27 free fermions in a polyomino of 16 squares

· · A · ·
B C D E F
G H I J K
L M N O ·
· P · · ·

A to P are unit squares. Spinless fermions fill the lowest 27 levels λₙ of the continuum −∇² in their union, which has hard walls. Bound each level and the total energy. Which level is sin πx sin πy?

Bounds are rounded outwards (lower ones down, upper ones up). Gaps and percentages come from the printed bounds.

With area 16, the Li–Yau bound on the sum is 2π×27²/16 ≥ 286.2. Cutting the region into rectangles, and freeing each side that isn't entirely wall, lowers every level. A rectangle's levels are π² times the sum of (half-waves/length)² along x and y:

piece | size | hard on | levels/π²
A | 1×1 | left, right, top | 1 + (1/2)² = 5/4; too high: 1 + (3/2)² = 13/4
BCGHLM | 2×3 | left, top | (1/4)² + (1/6)² = 13/144; (1/4)² + (1/2)² = 5/16; (3/4)² + (1/6)² = 85/144; (1/4)² + (5/6)² = 109/144; (3/4)² + (1/2)² = 13/16; (3/4)² + (5/6)² = 181/144; (1/4)² + (7/6)² = 205/144; (5/4)² + (1/6)² = 229/144; (5/4)² + (1/2)² = 29/16; (3/4)² + (7/6)² = 277/144; (5/4)² + (5/6)² = 325/144; too high: (1/4)² + (3/2)² = 37/16
DEIJNO | 2×3 | bottom | 0 + (1/6)² = 1/36; 0 + (1/2)² = 1/4; (1/2)² + (1/6)² = 5/18; (1/2)² + (1/2)² = 1/2; 0 + (5/6)² = 25/36; (1/2)² + (5/6)² = 17/18; 1 + (1/6)² = 37/36; 1 + (1/2)² = 5/4; 0 + (7/6)² = 49/36; (1/2)² + (7/6)² = 29/18; 1 + (5/6)² = 61/36; 0 + (3/2)² = 9/4; too high: (3/2)² + (1/6)² = 41/18
FK | 1×2 | right, bottom, top | (1/2)² + (1/2)² = 1/2; (1/2)² + 1 = 5/4; too high: (1/2)² + (3/2)² = 5/2
P | 1×1 | left, right, bottom | 1 + (1/2)² = 5/4; too high: 1 + (3/2)² = 13/4

Hard partitions raise every level:

piece | size | levels/π²
A, P | 1×1 | 1 + 1 = 2; too high: 1 + 2² = 5
BCDEGHIJLMNO | 4×3 | (1/4)² + (1/3)² = 25/144; (1/2)² + (1/3)² = 13/36; (1/4)² + (2/3)² = 73/144; (3/4)² + (1/3)² = 97/144; (1/2)² + (2/3)² = 25/36; (3/4)² + (2/3)² = 145/144; (1/4)² + 1 = 17/16; 1 + (1/3)² = 10/9; (1/2)² + 1 = 5/4; 1 + (2/3)² = 13/9; (3/4)² + 1 = 25/16; (5/4)² + (1/3)² = 241/144; (1/4)² + (4/3)² = 265/144; 1 + 1 = 2; (5/4)² + (2/3)² = 289/144; (1/2)² + (4/3)² = 73/36; (3/4)² + (4/3)² = 337/144; (3/2)² + (1/3)² = 85/36; (5/4)² + 1 = 41/16; (3/2)² + (2/3)² = 97/36; 1 + (4/3)² = 25/9; (1/4)² + (5/3)² = 409/144; (1/2)² + (5/3)² = 109/36; too high: (7/4)² + (1/3)² = 457/144
FK | 1×2 | 1 + (1/2)² = 5/4; 1 + 1 = 2; too high: 1 + (3/2)² = 13/4

Crouzeix–Raviart levels μₙ on triangles of diameter at most h give 1/λₙ ≤ 1/μₙ + (0.1893h)² (Liu). This proves λ₃₁ ≥ 31.1, which lets the Lehmann–Goerisch method turn 30 piecewise polynomial Ritz functions into lower bounds. Level by level, there are four lower bounds and two upper ones:

n | ≥ cut | ≥ enclosing 5×5 box | ≥ Liu | ≥ Lehmann | ≤ Ritz | ≤ partitioned
1 | 0.27 | 0.78 | 1.50 | 1.51491 | 1.51493 | 1.72
2 | 0.89 | 1.97 | 2.98 | 2.98990 | 2.98992 | 3.57
3 | 2.46 | 1.97 | 4.49 | 4.51901 | 4.51903 | 5.01
4 | 2.74 | 3.15 | 4.98 | 4.99911 | 4.99912 | 6.65
5 | 3.08 | 3.94 | 6.30 | 6.33654 | 6.33656 | 6.86
6 | 4.93 | 3.94 | 7.52 | 7.55704 | 7.55705 | 9.94
7 | 4.93 | 5.13 | 9.01 | 9.09045 | 9.09048 | 10.49
8 | 5.82 | 5.13 | 9.56 | 9.62206 | 9.62208 | 10.97
9 | 6.85 | 6.71 | 10.32 | 10.39231 | 10.39234 | 12.34
10 | 7.47 | 6.71 | 11.33 | 11.39750 | 11.39752 | 12.34
11 | 8.01 | 7.10 | 12.06 | 12.14432 | 12.14435 | 14.26
12 | 9.32 | 7.89 | 13.58 | 13.67405 | 13.67407 | 15.43
13 | 10.14 | 7.89 | 14.34 | 14.44225 | 14.44227 | 16.52
14 | 12.33 | 9.86 | 14.90 | 15.00514 | 15.00517 | 18.17
15 | 12.33 | 9.86 | 15.67 | 15.78533 | 15.78536 | 19.74
16 | 12.33 | 10.26 | 16.11 | 16.23396 | 16.23400 | 19.74
17 | 12.33 | 10.26 | 18.38 | 18.53801 | 18.53803 | 19.74
18 | 12.40 | 11.44 | 18.75 | 18.91449 | 18.91454 | 19.74
19 | 13.43 | 11.44 | 19.53 | 19.71280 | 19.71285 | 19.81
20 | 14.05 | 12.63 | 19.60 | 19.73920 | 19.73921 | 20.02
21 | 15.69 | 13.42 | 21.08 | 21.30095 | 21.30103 | 23.10
22 | 15.90 | 13.42 | 21.89 | 22.11561 | 22.11571 | 23.31
23 | 16.72 | 14.60 | 23.59 | 23.82919 | 23.82942 | 25.30
24 | 17.88 | 14.60 | 23.83 | 24.09077 | 24.09098 | 26.60
25 | 18.98 | 15.79 | 25.16 | 25.46724 | 25.46753 | 27.42
26 | 22.20 | 15.79 | 25.59 | 25.89670 | 25.89700 | 28.04
27 | 22.27 | 16.18 | 27.08 | 27.43441 | 27.43500 | 29.89

Below, bracketing sums the cut and partitioned columns, and the finer Liu row and the last row sum theirs. The other rows are separate runs. Rows with a polynomial degree use Lehmann–Goerisch and Ritz, on meshes that are plain or graded towards the re-entrant corners. Liu's totals are compared with the last upper bound.

method | size | total ≥ | total ≤ | gap/upper | time
bracketing | 5 and 4 pieces | 285 | 447 | 36% | –
Liu, h = 0.35 | 728 edges | 356.7 | – | 11% | 90 ms
Liu, h = 0.088 | 12128 edges | 399.1 | – | 0.91% | 2.4 s
degree 2 | 217 functions | no bound, as Ritz value 30 is 31.36 | 417.9 | – | 20 ms
degree 3 | 517 functions | 399.2 | 403.7 | 1.1% | 70 ms
degree 3, graded | 1027 functions | 401.1 | 403.2 | 0.52% | 0.1 s
degree 5, graded | 4401 functions | 402.7432 | 402.7456 | 0.00060% | 0.6 s

The function sin πx sin πy vanishes on every grid line, so 2π² = 19.739… is an exact level. Only the enclosure of λ₂₀ contains it, so it is that level, and simple. It has 16 nodal domains, where Courant's theorem allows 20.